Necessary and sufficient conditions for the finite-range well (1 − r)²(2 + r) to bind

In the continuum in three dimensions, H = −∇² − g v(r) (ħ = 1, mass ½), with v(r) = (1 − r)²(2 + r) for r < 1 and v = 0 beyond. For angular momenta ℓ = 0, 1, 3, 5, 6, 7 and 8, bound the coupling at which the first bound state appears.

Bounds and their coefficients are rounded outwards (lower bounds down, sufficient couplings up). The table of lower bounds and the errors come from the printed numbers.

With t = ln r and λ = ℓ + ½, a sector binds exactly when some w(t), which stands for √r times the radial function, has ∫(w′² + λ²w²) dt < g∫q w² dt, where q = r²v. Hölder's inequality and the sharp Sobolev inequality on the line then require g^p I(p) ≥ C(2λ)^(2p−1), with I(p) = ∫q^p dt and C = p^p Γ(p)²/((p − 1)^(p−1) Γ(2p)) (Glaser–Martin–Grosse–Thirring). p = 1 is Bargmann's condition.

I(1) = ∫₀¹ [2r − 3r² + r⁴] dr = 1 − 1 + 1/5 = 1/5 = 0.2, so g ≥ 10λ
I(5/4) ≈ 0.111034, so g ≥ 14.962λ^(6/5)
I(3/2) ≈ 0.0632002, so g ≥ 16.095λ^(4/3)
I(2) = ∫₀¹ [4r³ − 12r⁴ + 9r⁵ + 4r⁶ − 6r⁷ + r⁹] dr = 1 − 12/5 + 3/2 + 4/7 − 3/4 + 1/10 = 3/140 ≈ 0.0214286, so g ≥ 15.776λ^(3/2)
I(3) = ∫₀¹ [8r⁵ − 36r⁶ + 54r⁷ − 15r⁸ − 36r⁹ + 27r¹⁰ + 6r¹¹ − 9r¹² + r¹⁴] dr = 4/3 − 36/7 + 27/4 − 5/3 − 18/5 + 27/11 + 1/2 − 9/13 + 1/15 = 163/60060 ≈ 0.00271395, so g ≥ 13.843λ^(5/3)
I(4) = ∫₀¹ [16r⁷ − 96r⁸ + 216r⁹ − 184r¹⁰ − 63r¹¹ + 216r¹² − 84r¹³ − 72r¹⁴ + 54r¹⁵ + 8r¹⁶ − 12r¹⁷ + r¹⁹] dr = 2 − 32/3 + 108/5 − 184/11 − 21/4 + 216/13 − 6 − 24/5 + 27/8 + 8/17 − 2/3 + 1/20 = 107/291720 ≈ 0.000366790, so g ≥ 12.398λ^(7/4)
I(6) = 47/6404580 ≈ 7.33850×10⁻⁶, so g ≥ 10.702λ^(11/6)
p → ∞ is Hardy's bound. q peaks at r ≈ 0.525, where dq/dr = 4r − 9r² + 5r⁴ vanishes, and q ≤ 0.15703 gives g ≥ 6.3682λ².

The resulting lower bounds on g are:
ℓ | p = 1 | 5/4 | 3/2 | 2 | 3 | 4 | 6 | ∞
0 | 5.00 | 6.51 | 6.38 | 5.57 | 4.36 | 3.68 | 3.00 | 1.59
1 | 15.0 | 24.3 | 27.6 | 28.98 | 27.2 | 25.2 | 22.5 | 14.3
3 | 35.0 | 67.2 | 85.5 | 103.2 | 111.6 | 111.0 | 106.3 | 78.0
5 | 55.0 | 115 | 156 | 203 | 237.2 | 244.8 | 243.6 | 192
6 | 65.0 | 141 | 195 | 261 | 313 | 328.0 | 330.9 | 269
7 | 75.0 | 167 | 236 | 324 | 397 | 421 | 430.2 | 358
8 | 85.0 | 195 | 279 | 390 | 490 | 524 | 541.2 | 460

As v never rises, the s wave also needs √g ∫√v dr ≥ π/2 (Calogero–Cohn), and ∫√v dr ≈ 0.762809 gives g ≥ 4.24. Martin's s-wave condition is g² ∫v dr ∫r²v dr ≥ 1. Here ∫v dr = 2 − 3/2 + 1/4 = 3/4 = 0.75 and ∫r²v dr = 2/3 − 3/4 + 1/6 = 1/12 ≈ 0.0833333, so g ≥ 3.99.

Any trial w gives a sufficient coupling, the left side's integral over the right's. Calogero's has a kink at r = R, and the Sobolev optimizers are smooth.
ℓ = 0: √min(r/R, R/r) with R = 0.43 gives 1/0.13437, or 7.45. √sech(ln(r/0.4)) gives (3π/8)/0.174852, or 6.738.
ℓ = 1: min(r/R, R/r)^(3/2) with R = 0.47 gives 3/0.078747, or 38.1. sech(3 ln(r/0.44)/2) gives 4/0.134782, or 29.68.
ℓ = 3: min(r/R, R/r)^(7/2) with R = 0.5 gives 7/0.041363, or 170. sech²(7 ln(r/0.47)/4) gives (56/5)/0.0986249, or 113.57.
ℓ = 5: min(r/R, R/r)^(11/2) with R = 0.52 gives 11/0.027533, or 400. sech³(11 ln(r/0.49)/6) gives (704/35)/0.0810654, or 248.13.
ℓ = 6: min(r/R, R/r)^(13/2) with R = 0.53 gives 13/0.023497, or 554. sech⁵(13 ln(r/0.48)/10) gives (6656/231)/0.0860115, or 335.1.
ℓ = 7: min(r/R, R/r)^(15/2) with R = 0.52 gives 15/0.020528, or 731. sech⁵(3 ln(r/0.49)/2) gives (2560/77)/0.0767999, or 432.91.
ℓ = 8: min(r/R, R/r)^(17/2) with R = 0.53 gives 17/0.018174, or 936. sech⁵(17 ln(r/0.5)/10) gives (8704/231)/0.0692013, or 544.5.

A validated node count gives the true thresholds, and relative errors are measured from the middle of its interval. The table has them for the better upper bound and for the best finite p above. Its last columns share out the latter's loss, unless that is negligible, between the two inequalities, in the true state (uncertified).
ℓ | between | upper bound's error | p | its error | Hölder's share | Sobolev's
0 | 6.6512 and 6.6513 | 1.3% | 5/4 | 2.1% | 80% | 20%
1 | 29.542 and 29.543 | 0.47% | 2 | 1.9% | 82% | 18%
3 | 113.100 and 113.101 | 0.42% | 3 | 1.3% | 75% | 25%
5 | 247.178 and 247.179 | 0.38% | 4 | 0.96% | 71% | 29%
6 | 333.23 and 333.24 | 0.56% | 6 | 0.70% | 61% | 39%
7 | 432.004 and 432.005 | 0.21% | 6 | 0.42% | 68% | 32%
8 | 543.48 and 543.49 | 0.19% | 6 | 0.42% | 69% | 31%

Where the rounded working above lands on a short decimal, the bound is taken one unit further out, to allow for the digits not shown.